Ising model on the triangular lattice, with J₁, J₂, J₃, J₅ and J₆

The infinite triangular lattice consists of the integer points (x, y), with metric R² = x² + xy + y². Each site has a spin σ = ±1, and H = Σ J σᵢσⱼ, counting each pair once, with couplings labelled by symmetry class.

class | R² | example | pairs per site
1 | 1 | (0,0) to (1,0) | 3
2 | 3 | (0,0) to (1,1) | 3
3 | 4 | (0,0) to (2,0) | 3
5 | 9 | (0,0) to (3,0) | 3
6 | 12 | (0,0) to (2,2) | 3

Bound the ground-state energy per site, E₀, for (J₁, J₂, J₃, J₅, J₆) = (−5, 1, 1, 1, 1), (−8, 3, −1, 1, 1), (3, −1, 1, 1, 1), (3, −1, −1, 1, 1), (3, 1, −1, 1, 1), (6, 3, −3, −3, 2), (−3, 2, 1, 1, 1) and (3, 1, −1, −2, 3).

With spatial averages C = ⟨σᵢσⱼ⟩, the energy per site is E = 3J₁C₁ + 3J₂C₂ + 3J₃C₃ + 3J₅C₅ + 3J₆C₆. An inequality that holds in every state of a small cluster can be averaged over all the cluster's symmetry images. That makes it a linear constraint on these moments in any configuration, periodic or not. Below, a, b, c, … are the values on a cluster's sites, in order, and brackets give the classes of their pairs. Each step adds a constraint that the last optimum violates, and minimizes E again. The steps were picked from a wider search, with the final certificate known.

For (−5, 1, 1, 1, 1), E = −15C₁ + 3C₂ + 3C₃ + 3C₅ + 3C₆. Term by term, E ≥ −27 at the moments (C₁, C₂, C₃, C₅, C₆) = (1, −1, −1, −1, −1).
On the straight row a (0,0), b (1,0), c (2,0) [ab, bc in class 1; ac in 3], ⟨(a−b+c)²⟩ = 3 − 4C₁ + 2C₃ ≥ 1, as the sum is odd, so L₁ = 1 − 2C₁ + C₃ ≥ 0. It was −2 at the last optimum; now linear programming gives E ≥ −21 at (1, −1, 1, −1, −1).
On the triangle a (0,0), b (1,0), c (1,1) [ab, bc in 1; ac in 2], (a−b+c)² ≥ 1 gives L₂ = 1 − 2C₁ + C₂ ≥ 0. It was −2; now E ≥ −15 at (1, 1, 1, −1, −1).
On (0,0), (1,0), (3,0) [ab in 1; bc in 3; ac in 5], (a−b+c)² ≥ 1 gives L₃ = 1 − C₁ − C₃ + C₅ ≥ 0. It was −2; now E ≥ −13 at (1/3, −1/3, −1/3, −1, −1).
On (2,−2), (−2,0), (0,2) [all pairs in class 6], (a+b+c)² ≥ 1 gives L₄ = 1 + 3C₆ ≥ 0. It was −2; now E ≥ −11 at (1/3, −1/3, −1/3, −1, −1/3).
On (0,0), (3,0), (0,3) [all pairs in class 5], (a+b+c)² ≥ 1 gives L₅ = 1 + 3C₅ ≥ 0. It was −2; now E ≥ −29/3 at (5/9, 1/9, 1/9, −1/3, −1/3).
The certificate is E + 29/3 = 4L₁ + 3L₂ + L₃ + L₄ + (2/3)L₅, in which no term is negative. From above, a search of periodic cells suggests σ = −1 only where y ≡ 0, 1, 2 mod 6 (6-site cell). Per cell 4 of 18, 8 of 18, 8 of 18, 12 of 18 and 12 of 18 pairs are antiparallel, which matches the optimum, so E₀ = −29/3.
Relative to the ordering energy (a uniformly random configuration’s energy minus this one’s), 29/3, the gap went 179%, 117%, 55%, 34%, 14%, 0, and dropping one constraint reopens it to 76% (L₁), 34% (L₂), 14% (L₃), 21% (L₄) or 14% (L₅). For general couplings the multipliers are J₃ − J₁ − 2J₂ on L₁, 3J₂ on L₂, −J₁ − 2J₂ − 2J₃ on L₃, J₆ on L₄ and (J₁ + 2J₂ + 2J₃ + 3J₅)/3 on L₅. Varying J₆ alone, the proof holds for J₆ ≥ 0.

For (−8, 3, −1, 1, 1), E = −24C₁ + 9C₂ − 3C₃ + 3C₅ + 3C₆. With L₁ to L₅, E ≥ −16 at (1, 1, 1, 1, −1/3).
On (−2,0), (0,0), (0,2) [ab, bc in 3; ac in 6], (a−b+c)² ≥ 1 gives L₆ = 1 − 2C₃ + C₆ ≥ 0. It was −4/3; now E ≥ −15 at (2/3, 1/3, 1/3, 0, −1/3).
The certificate is E + 15 = (3/2)L₁ + 9L₂ + 3L₃ + (3/4)L₄ + (3/4)L₆. Take σ = −1 only where y ≡ 0, 1, 2, 3 mod 8 (8-site cell). Per cell 4 of 24, 8 of 24, 8 of 24, 12 of 24 and 16 of 24 pairs are antiparallel, which matches the optimum, so E₀ = −15.
Relative to the ordering energy, 15, the gap went 6.7%, 0, and dropping one constraint reopens it to 6.7% (L₁), 100% (L₂), 6.7% (L₃), 6.7% (L₄) or 6.7% (L₆). The simpler choice of σ = −1 only where y ≡ 0, 1, 2 mod 6 (6-site cell) has moments (5/9, 1/9, 1/9, −1/3, −1/3), so the certificate's nonzero term is L₆ = 4/9, and it lies (3/4)·(4/9) = 1/3 above the lower bound.

For (3, −1, 1, 1, 1), E = 9C₁ − 3C₂ + 3C₃ + 3C₅ + 3C₆. With L₁ to L₆, E ≥ −17 at (−1, 1, −1, −1/3, −1/3).
On (0,0), (1,0), (0,1) [all pairs in class 1], (a+b+c)² ≥ 1 gives L₇ = 1 + 3C₁ ≥ 0. It was −2; now E ≥ −11 at (−1/3, 1, −1, −1/3, −1/3).
On (0,0), (3,0), (1,1) [ac, bc in 2; ab in 5], (a+b−c)² ≥ 1 gives L₈ = 1 − 2C₂ + C₅ ≥ 0. It was −4/3; now E ≥ −9 at (−1/3, 1/3, −1, −1/3, −1/3).
On (0,0), (2,0), (0,2) [all pairs in class 3], (a+b+c)² ≥ 1 gives L₉ = 1 + 3C₃ ≥ 0. It was −2; now E ≥ −7 at (−1/3, 1/3, −1/3, −1/3, −1/3).
The certificate is E + 7 = L₄ + (1/2)L₅ + 3L₇ + (3/2)L₈ + L₉. Take σ = −1 only where x − y ≡ 0, 1 mod 4 (4-site cell). Per cell 8 of 12, 4 of 12, 8 of 12, 8 of 12 and 8 of 12 pairs are antiparallel, which matches the optimum, so E₀ = −7.
Relative to the ordering energy, 7, the gap went 143%, 57%, 29%, 0, and dropping one constraint reopens it to 29% (L₄), 14% (L₅), 86% (L₇), 29% (L₈) or 29% (L₉). As C₂ = 1/3 + (1/6)L₅ − (1/2)L₈, any configuration within ε of E₀ has 1/3 − (1/3)ε ≤ C₂ ≤ 1/3 + (1/3)ε.

For (3, −1, −1, 1, 1), E = 9C₁ − 3C₂ − 3C₃ + 3C₅ + 3C₆. With L₁ to L₉, E ≥ −7 at (−1/3, 1/3, 1/3, −1/3, −1/3).
On a (0,0), b (2,0), c (1,1), d (0,2), e (2,2) [bc, cd in 1; ac, ce in 2; ab, ad, bd, be, de in 3; ae in 6], ⟨(b+c+d−a−e)²⟩ = 5 + 4C₁ − 4C₂ − 6C₃ + 2C₆ ≥ 1, so L₁₀ = 2 + 2C₁ − 2C₂ − 3C₃ + C₆ ≥ 0. It was −2/3; now E ≥ −19/3 at (−1/3, 1/3, 1/9, −1/3, −1/3).
The certificate is E + 19/3 = (2/3)L₄ + (5/6)L₅ + (7/3)L₇ + (1/2)L₈ + L₁₀. Take σ = −1 only where x − y ≡ 0, 1, 3, 5, 8, 10 mod 12 (12-site cell). Per cell 24 of 36, 12 of 36, 16 of 36, 24 of 36 and 24 of 36 pairs are antiparallel, which matches the optimum, so E₀ = −19/3.
Relative to the ordering energy, 19/3, the gap went 11%, 0, and dropping one constraint reopens it to 21% (L₄), 26% (L₅), 74% (L₇), 11% (L₈) or 11% (L₁₀). For general couplings the multipliers are (J₃ + 3J₆)/3 on L₄, (3J₂ − 2J₃ + 6J₅)/6 on L₅, (3J₁ + 2J₃)/3 on L₇, (2J₃ − 3J₂)/2 on L₈ and −J₃ on L₁₀. Varying J₅ alone, the proof holds for J₅ ≥ 1/6.

For (3, 1, −1, 1, 1), E = 9C₁ + 3C₂ − 3C₃ + 3C₅ + 3C₆. With L₁ to L₁₀, E ≥ −9 at (−1/3, −1, 1/3, −1/3, −1/3).
On (2,0), (0,1), (1,2) [all pairs in class 2], (a+b+c)² ≥ 1 gives L₁₁ = 1 + 3C₂ ≥ 0. It was −2; now E ≥ −7 at (−1/3, −1/3, 1/3, −1/3, −1/3).
On a (2,−1), b (0,0), c (3,0), d (2,2), e (0,3) [ab, ac, cd, de in 2; ad, bc, be, ce in 5; ae, bd in 6], ⟨(a+b+c+d+e)²⟩ = 5 + 8C₂ + 8C₅ + 4C₆ ≥ 1, so L₁₂ = 1 + 2C₂ + 2C₅ + C₆ ≥ 0. It was −2/3; now E ≥ −6 at (−1/3, −1/3, 2/3, −1/3, 1/3).
The certificate is E + 6 = (3/2)L₆ + 3L₇ + (3/2)L₁₂. Take σ = −1 only where 3x − y ≡ 0, 1, 2, 3 mod 8 (8-site cell). Per cell 16 of 24, 12 of 24, 8 of 24, 16 of 24 and 16 of 24 pairs are antiparallel, and the moments are (−1/3, 0, 1/3, −1/3, −1/3), so E₀ = −6.
Relative to the ordering energy, 6, the gap went 50%, 17%, 0, and dropping one constraint reopens it to 11% (L₆), 89% (L₇) or 17% (L₁₂). The simpler choice of σ = −1 only where y ≡ 0 mod 2 (2-site cell) has moments (−1/3, −1/3, 1, −1/3, 1), so the certificate's nonzero term is L₁₂ = 2/3, and it lies (3/2)·(2/3) = 1 above the lower bound.

For (6, 3, −3, −3, 2), E = 18C₁ + 9C₂ − 9C₃ − 9C₅ + 6C₆. With L₁ to L₁₂, E ≥ −23 at (−1/3, −1/3, 1/3, 1, −1/3).
On the sites of L₃, (a+b−c)² ≥ 1 gives L₁₃ = 1 + C₁ − C₃ − C₅ ≥ 0. It was −2/3; now E ≥ −17 at (−1/3, −1/3, 1/3, 1/3, −1/3).
On a (1,−1), b (0,0), c (1,0), d (2,0), e (0,1) [ab, ac, bc, be, cd, ce in 1; ad, ae, de in 2; bd in 3], ⟨(a+b+c+d+e)²⟩ = 5 + 12C₁ + 6C₂ + 2C₃ ≥ 1, so L₁₄ = 2 + 6C₁ + 3C₂ + C₃ ≥ 0. It was −2/3; now E ≥ −16 at (−2/9, −1/3, 1/3, 4/9, −1/3).
On the centred hexagon a (1,0), b (2,0), c (0,1), d (1,1), e (2,1), f (0,2), g (1,2) [ab, ac, ad, bd, be, cd, cf, de, df, dg, eg, fg in 1; ae, af, bc, bg, cg, ef in 2; ag, bf, ce in 3], ⟨(a+b+c+d+e+f+g)²⟩ = 7 + 24C₁ + 12C₂ + 6C₃ ≥ 1, so L₁₅ = 1 + 4C₁ + 2C₂ + C₃ ≥ 0. It was −2/9; now E ≥ −31/2 at (−1/6, −1/3, 1/3, 1/2, −1/3).
The certificate is E + 31/2 = (13/8)L₄ + (9/8)L₆ + (3/2)L₁₁ + 9L₁₃ + (9/4)L₁₅. Take σ = −1 only at (0,−2), (1,−2), (0,0), (1,0), (1,1), (0,3), (1,3), (0,5), with periods (2,0), (−4,8) (16-site cell). Per cell 28 of 48, 32 of 48, 16 of 48, 12 of 48 and 32 of 48 pairs are antiparallel, which matches the optimum, so E₀ = −31/2.
Relative to the ordering energy, 31/2, the gap went 48%, 9.7%, 3.2%, 0, and dropping one constraint reopens it to 21% (L₄), 4.1% (L₆), 15% (L₁₁), 35% (L₁₃) or 3.2% (L₁₅). As C₃ = 1/3 + (1/6)L₄ − (1/2)L₆, any configuration within ε of E₀ has 1/3 − (4/9)ε ≤ C₃ ≤ 1/3 + (4/39)ε.

For (−3, 2, 1, 1, 1), E = −9C₁ + 6C₂ + 3C₃ + 3C₅ + 3C₆. With L₁ to L₁₅, E ≥ −7 at (1/3, −1/3, −1/3, 0, −1/3).
On the centred hexagon a (2,−1), b (0,0), c (3,0), d (1,1), e (−1,2), f (2,2), g (0,3) [ab, ac, ad, bd, be, cd, cf, de, df, dg, eg, fg in 2; ae, af, bc, bg, cg, ef in 5; ag, bf, ce in 6], ⟨(a+b+c+d+e+f+g)²⟩ = 7 + 24C₂ + 12C₅ + 6C₆ ≥ 1, so L₁₆ = 1 + 4C₂ + 2C₅ + C₆ ≥ 0. It was −2/3; now E ≥ −13/2 at (1/2, 0, 0, −1/3, −1/3).
On a (2,−2), b (0,−1), c (−2,0), d (0,0), e (1,0), f (−1,1), g (0,2), add these lines, whose means follow the arrows:
  −(bd + de + df) → −3C₁
  ab + ae + bc + be + bf + cf + ef + eg + fg → 9C₂
  −(ad + cd + dg) → −3C₃
  af + bg + ce → 3C₅
  ac + ag + cg → 3C₆
Over 2⁷ states the least sum is −3, so L₁₇ = 1 − C₁ + 3C₂ − C₃ + C₅ + C₆ ≥ 0. It was −1/6; now E ≥ −19/3 at (4/9, 0, −1/9, −1/3, −1/3).
The certificate is E + 19/3 = 4L₁ + (5/12)L₄ + (1/6)L₅ + (3/4)L₁₆ + L₁₇. Take σ = −1 only where 4x − y ≡ 0, 1, 2, 5, 6, 7, 10, 11, 15, 16, 20, 21 mod 24 (24-site cell). Per cell 20 of 72, 36 of 72, 40 of 72, 48 of 72 and 48 of 72 pairs are antiparallel, which matches the optimum, so E₀ = −19/3.
Relative to the ordering energy, 19/3, the gap went 11%, 2.6%, 0, and dropping one constraint reopens it to 18% (L₁), 11% (L₄), 2.6% (L₁₆) or 2.6% (L₁₇). Dropping just L₅ costs nothing. For general couplings the multipliers are J₃ − J₁ on L₁, (J₁ − 3J₂ + 2J₃ + 12J₆)/12 on L₄, (6J₅ − J₁ − 3J₂ − 2J₃)/6 on L₅, (3J₁ + 3J₂ + 6J₃)/4 on L₁₆ and −J₁ − 2J₃ on L₁₇. Varying J₅ alone, the proof holds for J₅ ≥ 5/6. Below 5/6 the structure is beaten by σ = −1 only where y ≡ 0, 1 mod 4 (4-site cell), with moments (1/3, −1/3, −1/3, 1/3, −1/3).

For (3, 1, −1, −2, 3), E = 9C₁ + 3C₂ − 3C₃ − 6C₅ + 9C₆. With L₁ to L₁₇, E ≥ −52/5 at (−1/15, −1/3, −1/15, 1, −1/3).
On a (1,−1), b (2,−1), c (0,0), d (1,0), e (2,0), f (0,1), g (1,1), k (2,1), l (0,2), m (1,2), add:
  3(ab + ac + km + lm) + 2(bd + be + cd + cf + de + df + dg + eg + ek + fg + fl + gk + gl) + ad + gm → 40C₁
  2(bc + bg + cg + dk + dl + ef + kl) + ae + af + em + fm → 18C₂
  2(bf + bk + ce + cl + el + fk) + ag + dm → 14C₃
  −8am → −8C₅
  2(bl + ck) − (ak + al + bm + cm) → 0, in a further class 4, with R² = 7
Over 2¹⁰ states the least sum is −16, so L₁₈ = 8 + 20C₁ + 9C₂ + 7C₃ − 4C₅ ≥ 0. It was −4/5; now E ≥ −92/9 at (−1/27, −1/3, −1/27, 1, −1/3).
The certificate is E + 92/9 = 3L₄ + (1/3)L₁₁ + (41/9)L₁₃ + (2/9)L₁₈ + (5/9)(1 − C₅). Take σ = +1 only at (0,0), (2,0), (0,1), (0,2), with periods (3,0), (0,3) (9-site 3×3 cell). Per cell 14 of 27, 18 of 27, 14 of 27, 0 of 27 and 18 of 27 pairs are antiparallel, which matches the optimum, so E₀ = −92/9.
Relative to the ordering energy, 92/9, the gap went 1.7%, 0, and dropping one constraint reopens it to 59% (L₄), 2.0% (L₁₁), 26% (L₁₃) or 1.7% (L₁₈). For general couplings the multipliers are J₆ on L₄, (3J₂ − J₁ − J₃)/3 on L₁₁, (7J₁ − 20J₃)/9 on L₁₃, (J₁ + J₃)/9 on L₁₈ and (16J₃ − 11J₁ − 27J₅)/9 on (1 − C₅). Varying J₅ alone, the proof holds for J₅ ≤ −49/27.

The searches whose results were kept took 0.4 s, with candidate clusters and inequalities already listed.